Ising model on the layered tetragonal lattice, with J₁, J₂, J₃ and J₆

The infinite layered tetragonal lattice consists of the integer points (x, y, z), with metric R² = 2x² + 2y² + 3z². Each site has a spin σ = ±1, and H = Σ J σᵢσⱼ, counting each pair once, with couplings labelled by symmetry class.

class | R² | example | pairs per site
1 | 2 | (0,0,0) to (1,0,0) | 2
2 | 3 | (0,0,0) to (0,0,1) | 1
3 | 4 | (0,0,0) to (1,1,0) | 2
6 | 8 | (0,0,0) to (2,0,0) | 2

Bound the ground-state energy per site, E₀, for (J₁, J₂, J₃, J₆) = (3, 2, 2, 1), (−3, −2, 1, 1), (3, −1, 1, 1), (−5, 3, 2, 1) and (5, −1, 3, 4).

With spatial averages C = ⟨σᵢσⱼ⟩, the energy per site is E = 2J₁C₁ + J₂C₂ + 2J₃C₃ + 2J₆C₆. An inequality that holds in every state of a small cluster can be averaged over all the cluster's symmetry images. That makes it a linear constraint on these moments in any configuration, periodic or not. Below, a, b, c, … are the values on a cluster's sites, in order, and brackets give the classes of their pairs. Each step adds a constraint that the last optimum violates, and minimizes E again. The steps were picked from a wider search, with the final certificate known.

For (3, 2, 2, 1), E = 6C₁ + 2C₂ + 4C₃ + 2C₆. Term by term, E ≥ −14 at the moments (C₁, C₂, C₃, C₆) = (−1, −1, −1, −1).
On the right triangle a (0,0,0), b (1,0,0), c (0,1,0) [ab, ac in class 1; bc in 3], ⟨(a+b+c)²⟩ = 3 + 4C₁ + 2C₃ ≥ 1, as the sum is odd, so L₁ = 1 + 2C₁ + C₃ ≥ 0. It was −2 at the last optimum; now linear programming gives E ≥ −8 at (0, −1, −1, −1).
On the right triangle a (0,0,0), b (2,0,0), c (1,1,0) [ac, bc in 3; ab in 6], (a+b+c)² ≥ 1 gives L₂ = 1 + 2C₃ + C₆ ≥ 0. It was −2; now E ≥ −7 at (−1/2, −1, 0, −1).
On (0,0,0), (1,0,0), (2,0,0) [ab, bc in 1; ac in 6], (a+b+c)² ≥ 1 gives L₃ = 1 + 2C₁ + C₆ ≥ 0. It was −1; now E ≥ −6 at (−1/3, −1, −1/3, −1/3).
On the centred square a (0,−1,0), b (−1,0,0), c (0,0,0), d (1,0,0), e (0,1,0) [ac, bc, cd, ce in 1; ab, ad, be, de in 3; ae, bd in 6], ⟨(a+b+c+d+e)²⟩ = 5 + 8C₁ + 8C₃ + 4C₆ ≥ 1, so L₄ = 1 + 2C₁ + 2C₃ + C₆ ≥ 0. It was −2/3; now E ≥ −5 at (−1/2, −1, 0, 0).
The certificate is E + 5 = L₁ + (1/2)L₃ + (3/2)L₄ + 2(1 + C₂), in which no term is negative. From above, a search of periodic cells suggests σ = −1 only where 2x + y + 2z ≡ 0, 1 mod 4 (4-site cell). Per cell 6 of 8, 4 of 4, 4 of 8 and 4 of 8 pairs are antiparallel, which matches the optimum, so E₀ = −5.
Relative to the ordering energy (a uniformly random configuration’s energy minus this one’s), 5, the gap went 180%, 60%, 40%, 20%, 0, and dropping one constraint reopens it to 20% (L₁), 20% (L₃) or 20% (L₄). For general couplings the multipliers are J₁ − 2J₆ on L₁, (J₁ − 2J₃ + 2J₆)/2 on L₃, (2J₃ + 2J₆ − J₁)/2 on L₄ and J₂ on (1 + C₂). Varying J₂ alone, the proof holds for J₂ ≥ 0. Below 0 the structure is beaten by σ = −1 only where 2x + y ≡ 0, 1 mod 4 (4-site cell), with moments (−1/2, 1, 0, 0).

For (−3, −2, 1, 1), E = −6C₁ − 2C₂ + 2C₃ + 2C₆. With L₁ to L₄, E ≥ −10 at (1, 1, 0, −1).
On the sites of L₃, (a−b+c)² ≥ 1 gives L₅ = 1 − 2C₁ + C₆ ≥ 0. It was −2; now E ≥ −8 at (1, 1, −1, 1).
On the sites of L₁, (b+c−a)² ≥ 1 gives L₆ = 1 − 2C₁ + C₃ ≥ 0. It was −2; now E ≥ −16/3 at (1/3, 1, −1/3, −1/3).
On the sites of L₄, ⟨(a+b−c+d+e)²⟩ = 5 − 8C₁ + 8C₃ + 4C₆ ≥ 1, so L₇ = 1 − 2C₁ + 2C₃ + C₆ ≥ 0. It was −2/3; now E ≥ −5 at (1/2, 1, 0, 0).
The certificate is E + 5 = (3/2)L₅ + L₆ + (1/2)L₇ + 2(1 − C₂). Take σ = −1 only where y ≡ 0, 1 mod 4 (4-site cell). Per cell 2 of 8, 0 of 4, 4 of 8 and 4 of 8 pairs are antiparallel, which matches the optimum, so E₀ = −5.
Relative to the ordering energy, 5, the gap went 100%, 60%, 6.7%, 0, and dropping one constraint reopens it to 60% (L₅), 20% (L₆) or 6.7% (L₇). For general couplings the multipliers are (2J₆ − J₁ − 2J₃)/2 on L₅, −J₁ − 2J₆ on L₆, (J₁ + 2J₃ + 2J₆)/2 on L₇ and −J₂ on (1 − C₂). Varying J₂ alone, the proof holds for J₂ ≤ 0. Above 0 the structure is beaten by σ = −1 only where y + 2z ≡ 0, 1 mod 4 (4-site cell), with moments (1/2, −1, 0, 0).

For (3, −1, 1, 1), E = 6C₁ − C₂ + 2C₃ + 2C₆. With L₁ to L₇, E ≥ −4 at (−1/2, 1, 0, 0).
The certificate is E + 4 = L₁ + (3/2)L₃ + (1/2)L₄ + (1 − C₂). Take σ = −1 only where 2x + y ≡ 0, 1 mod 4 (4-site cell). Per cell 6 of 8, 0 of 4, 4 of 8 and 4 of 8 pairs are antiparallel, which matches the optimum, so E₀ = −4.
Relative to the ordering energy, 4, dropping one constraint reopens the gap to 25% (L₁), 75% (L₃) or 8.3% (L₄). The simpler choice of σ = −1 only where x + y ≡ 0 mod 2 (2-site cell) has moments (−1, 1, 1, 1), so the certificate's nonzero term is L₄ = 2, and it lies (1/2)·2 = 1 above the lower bound.

For (−5, 3, 2, 1), E = −10C₁ + 3C₂ + 4C₃ + 2C₆. With L₁ to L₇, E ≥ −8 at (1/2, −1, 0, 0).
The certificate is E + 8 = (3/2)L₅ + 3L₆ + (1/2)L₇ + 3(1 + C₂). Take σ = −1 only where y + 2z ≡ 0, 1 mod 4 (4-site cell). Per cell 2 of 8, 4 of 4, 4 of 8 and 4 of 8 pairs are antiparallel, which matches the optimum, so E₀ = −8.
Relative to the ordering energy, 8, dropping one constraint reopens the gap to 38% (L₅), 38% (L₆) or 4.2% (L₇). As C₆ = (1/2)L₅ − L₆ + (1/2)L₇, any configuration within ε of E₀ has −(1/3)ε ≤ C₆ ≤ ε.

For (5, −1, 3, 4), E = 10C₁ − C₂ + 6C₃ + 8C₆. With L₁ to L₇, E ≥ −9 at (0, 1, 0, −1).
The certificate is E + 9 = 2L₃ + 3L₄ + (1 − C₂) + 3(1 + C₆). Take σ = −1 only where x − y ≡ 0, 1 mod 4 (4-site cell). Per cell 4 of 8, 0 of 4, 4 of 8 and 8 of 8 pairs are antiparallel, which matches the optimum, so E₀ = −9.
Relative to the ordering energy, 9, dropping one constraint reopens the gap to 44% (L₃). Dropping just L₄ costs nothing. For general couplings the multipliers are J₁ − J₃ on L₃, J₃ on L₄, −J₂ on (1 − C₂) and 2J₆ − J₁ on (1 + C₆). Varying J₃ alone, the proof holds for 0 ≤ J₃ ≤ 5.

The searches whose results were kept took 0.8 s.